Uncertainty principles compared for a linear-plus-quartic potential in two dimensions

A particle in two dimensions has H = −∇² + V with V = 4r⁴ + 4r (ħ²/2m = 1). E₀ is its lowest energy. Find which inequalities for the kinetic energy T bound E₀, and how well.

Bounds are rounded outwards (lower ones down, upper ones up). Gaps and percentages come from the rounded numbers as printed.

The ground state has no node, so work among radial states. Here ∇²ψ = ψ″ + ψ′/r, with weight r.

The radial field r^q has divergence (q + 1)r^(q − 1), so Cauchy–Schwarz gives 4T⟨r^(2q)⟩ ≥ (q + 1)²⟨r^(q − 1)⟩². The power means ⟨r^k⟩^(1/k) grow with k.

Hardy, q = −1. T ≥ 0, so H ≥ U = 4r⁴ + 4r, and
  U = 4r⁴ + 4r ≥ 0
gives E₀ ≥ 0.

Coulomb, q = 0. With s = 1/⟨1/r⟩, T ≥ 1/(4s²), while ⟨r⁴⟩ ≥ s⁴ and ⟨r⟩ ≥ s. So ⟨H⟩ ≥ F = 4s⁴ + 4s + 1/(4s²), and
  s²(F − 51/16) = 4s⁶ + 4s³ − 51s²/16 + 1/4 = (s − 9/20)²(4s⁴ + 18s³/5 + 243s²/100 + 2729s/500 + 9861/8000) + 1647s/400000 + 1259/3200000 ≥ 0
gives E₀ ≥ 51/16 > 3.187.

Intermediate, q = 1/2. With s = ⟨r⟩, ⟨1/√r⟩² ≥ 1/s and T ≥ 9/(16s²), while ⟨r⁴⟩ ≥ s⁴ and ⟨r⟩ = s. So ⟨H⟩ ≥ F = 4s⁴ + 4s + 9/(16s²), and
  s²(F − 35/8) = 4s⁶ + 4s³ − 35s²/8 + 9/16 = (s − 11/20)²(4s⁴ + 22s³/5 + 363s²/100 + 3331s/500 + 14841/8000) + 10153s/400000 + 4239/3200000 ≥ 0
gives E₀ ≥ 35/8 = 4.375.

Heisenberg, q = 1. With s = √⟨r²⟩, T ≥ 1/s². But ⟨r⟩ ≤ s points the wrong way for 4r, so the minimum of 4s⁴ + 4s + 1/s², about 5.670, is not shown to be a bound.

Upper bound. The mean energy of any trial state is at least E₀. The state ψ = e^(−a²r²/2) has ⟨rⁿ⁺²⟩/⟨rⁿ⟩ = (n + 2)/(2a²) and ⟨r⟩ = √π/(2a), and kinetic energy a². So ⟨H⟩ = a² + 8/a⁴ + 2√π/a, which has a minimum near a = 1.71, and a = 5/3 gives E₀ ≤ 25/9 + 648/625 + 6√π/5 < 5.942.

So 4.375 ≤ E₀ ≤ 5.942, a gap of 26% of the zero-point energy. Numerically (uncertified) E₀ ≈ 5.9168. On the same scale the lower bounds 0.000, 3.187 and 4.375 miss it by 100%, 46% and 26%, and the upper by 0.43%.